Electrons at fillings 1/6, 2/7 and 4/9 of the n = 2 Landau level, with Rytova–Keldysh screening

Spin-polarized electrons on the infinite plane are confined to the n = 2 Landau level, with ν particles per flux quantum. Lengths are in magnetic lengths ℓ, and energies in e²/ℓ. The sheet is polarizable, with screening length 6. The pair potential is v(r) = ∫₀^∞ exp(−z) dz/√(r² + 36z²), with transform v̂(k) = 2π/(k(1 + 6k)). The level's form factor is F = 1 − x + (1/8)x², with x = k². We bound ε, the least interaction energy per particle less the uniform mean field, in this projected model.

Bounds are rounded outwards: lower ones and their terms down, and upper ones (the trial states' energies) up. Gaps and percentages come from the printed numbers.

The guiding centres Rⱼ have a structure factor s = ⟨|Σⱼ exp(ik·Rⱼ)|²⟩/N ≥ 0, averaged over angles and without the mean density's peak. Write x = k² and [f] = ∫s f exp(−x/2) dx. A particle has on average aₘ = 2ν − 2(−1)ᵐ + [Lₘ] ≥ 0 partners of relative angular momentum m, with Laguerre's Lₘ(x). The statistics make aₘ = 0 for even m. With U = (1 − x + (1/8)x²)² v̂/(4π), ε = ε₀ + [U]/2, where ε₀ = −½∫U exp(−x/2) dx = −0.12053, rounded down. Since s ≥ 0, any W ≤ U has [W] ≤ [U]. A certificate is a W whose moment the constraints bound from below. Interval arithmetic proves each inequality for all x > 0.

Those are the pair constraints. For three-fermion operators O, ⟨O†O + OO†⟩ ≥ 0 gives matrix conditions on the same unknowns. T2 is for a pair with odd m and a hole with angular momentum j about it, up to some m + j. Its diagonal is aₘ/4 + [ψ] ≥ 1, where ψ = 2(i!/(i + l)!) xˡ Lᵢ⁽ˡ⁾(x)² exp(−x/2), i = min(m, j) and l = |m − j|. T1 is for three particles, up to some total angular momentum, and starts with 3a₁ + a₃ ≥ 16 − 16/(3ν).

ν = 1/6.
W = 0.00881L₀ + 0.00093L₁ + 0.00395L₂ + 0.00343L₃ + 0.00532L₄ + 0.00245L₅ + 0.00094L₆ + 0.00029L₇ = 0.02612 − 0.06032x + 0.09085x²/2 − 0.07816x³/6 + 0.04182x⁴/24 − 0.01418x⁵/120 + 0.00297x⁶/720 − 0.00029x⁷/5040 ≤ U

x | 0.5 | 1.3 | 2 | 4.5 | 7 | 10.2 | 15
U | 0.03807 | 0.00044 | 0.00932 | 0.01611 | 0.00017 | 0.1124 | 1.063
W | 0.00579 | 0.00041 | 0.00732 | 0.01607 | −0.00281 | 0.1122 | 1.013

So [W] = 0.02384 − 0.05224ν + 0.00093a₁ + 0.00343a₃ + 0.00245a₅ + 0.00029a₇, and ε ≥ −0.12053 + 0.00756 = −0.11297.

ν = 2/7. Use T2 for m = 3 and j = 2, with ψ = (2/3)x(3 − 3x + (1/2)x²)² exp(−x/2). The optimum with pair constraints alone violates it, with a₃/4 + [ψ] = 0.797.
W = 0.00592L₀ + 0.00178L₂ + 0.002975L₃ + 0.00416L₄ + 0.00105L₅ + 0.00354ψ = 0.015885 − 0.034375x + 0.046165x²/2 − 0.030115x³/6 + 0.00941x⁴/24 − 0.00105x⁵/120 + 0.00354ψ ≤ U

x | 0.5 | 1.2 | 2 | 4.2 | 7.2 | 10 | 15
U | 0.03807 | 0.00002 | 0.00932 | 0.01817 | 0.00085 | 0.09697 | 1.063
W | 0.00629 | 0.00001 | 0.00704 | 0.01813 | 0.00084 | 0.09117 | 1.056

So [W] = 0.01921 − 0.03177ν + 0.00209a₃ + 0.00105a₅ + 0.00354(a₃/4 + [ψ] − 1), and ε ≥ −0.12053 + 0.00506 = −0.11547.

ν = 4/9. Use T2 for m = 1 and j = 1, with ψ = 2(1 − x)² exp(−x/2). The optimum with pair constraints alone violates it, with a₁/4 + [ψ] = 0.767.
W = 0.00239L₀ + 0.0015175L₁ + 0.00117L₂ + 0.00253L₄ + 0.00062L₅ + 0.00607ψ = 0.0082275 − 0.0170775x + 0.02255x²/2 − 0.01632x³/6 + 0.00563x⁴/24 − 0.00062x⁵/120 + 0.00607ψ ≤ U

x | 0.5 | 1.2 | 2 | 4 | 5.7 | 10 | 15
U | 0.03807 | 0.00002 | 0.00932 | 0.01923 | 0.00558 | 0.09697 | 1.063
W | 0.00455 | 0.00001 | 0.00547 | 0.01579 | 0.00554 | 0.08074 | 1.063

So [W] = 0.013975 − 0.016455ν + 0.00062a₅ + 0.00607(a₁/4 + [ψ] − 1), and ε ≥ −0.12053 + 0.00333 = −0.11720.

Upper bounds come from Hartree–Fock states. Uniform occupation gives νε₀, and each density wave adds its direct energy less its exchange.

State | ν = 1/6 | ν = 2/7 | ν = 4/9
uniform occupation | −0.0200 | −0.0344 | −0.0535
stripes | −0.0975 (period 6.8) | −0.1048 (period 6.3) | −0.1099 (period 6.3)
triangular Wigner crystal | −0.1078 | −0.1070 | −0.1086
triangular crystal of 2-particle bubbles | −0.1009 | −0.1099 | −0.1105
triangular crystal of 3-particle bubbles | −0.0840 | −0.1058 | −0.1116
triangular crystal of 4-particle bubbles | – | −0.0971 | −0.1103

Optimized lower bounds follow, first from the pair constraints up to a given m, and last with one group of them left out.

Constraints | ν = 1/6 | ν = 2/7 | ν = 4/9 | Time
s ≥ 0 alone | −0.1206 | −0.1206 | −0.1206 | –
m ≤ 1 | −0.1206 | −0.1206 | −0.1206 | 0.2 s
m ≤ 3 | −0.1206 | −0.1206 | −0.1206 | 0.3 s
m ≤ 5 | −0.1143 | −0.1161 | −0.1178 | 0.2 s
m ≤ 7 | −0.1130 | −0.1155 | −0.1178 | 0.2 s
m ≤ 11 | −0.1128 | −0.1155 | −0.1177 | 0.2 s
m ≤ 15 | −0.1127 | −0.1155 | −0.1177 | 0.2 s
m ≤ 19 | −0.1127 | −0.1155 | −0.1177 | 0.2 s
pairs and T1 to 15 | −0.1127 | −0.1155 | −0.1167 | 0.5 s
pairs and T2 to 4 | −0.1127 | −0.1155 | −0.1171 | 0.3 s
pairs and T2 to 10 | −0.1127 | −0.1150 | −0.1165 | 0.5 s
pairs and T1 to 15 and T2 to 16 | −0.1126 | −0.1148 | −0.1161 | 2.4 s
m ≤ 19 without the statistics' zeros | −0.1127 | −0.1155 | −0.1177 | –
m ≤ 19 without aₘ ≥ 0 | −0.1165 | −0.1171 | −0.1178 | –

With gaps relative to the best trial state's gain over uniform occupation:
At ν = 1/6, −0.1126 ≤ ε ≤ −0.1078 (5.5%); T1 and T2 close 2.0% of the gap that pairs leave.
At ν = 2/7, −0.1148 ≤ ε ≤ −0.1099 (6.5%); T1 and T2 close 13% of the gap that pairs leave.
At ν = 4/9, −0.1161 ≤ ε ≤ −0.1116 (7.7%); T1 and T2 close 26% of the gap that pairs leave.

The first amplitudes at the relaxations' optima are uncertified, and 0 means under 0.0005.

m | 1 | 3 | 5 | 7
pseudopotential Vₘ | 0.194 | 0.173 | 0.154 | 0.138
ν = 1/6: aₘ with pair constraints | 0 | 0 | 0 | 0
with T1 and T2 | 0 | 0 | 0 | 0
in the best trial state | 0.003 | 0.05 | 0.29 | 0.81
ν = 2/7: aₘ with pair constraints | 0.95 | 0 | 0 | 0
with T1 and T2 | 0.94 | 0 | 0 | 1.85
in the best trial state | 1.01 | 0.14 | 0.59 | 1.18
ν = 4/9: aₘ with pair constraints | 1.95 | 0.30 | 0 | 5.09
with T1 and T2 | 1.65 | 0.82 | 0.94 | 2.38
in the best trial state | 1.59 | 1.14 | 1.34 | 1.82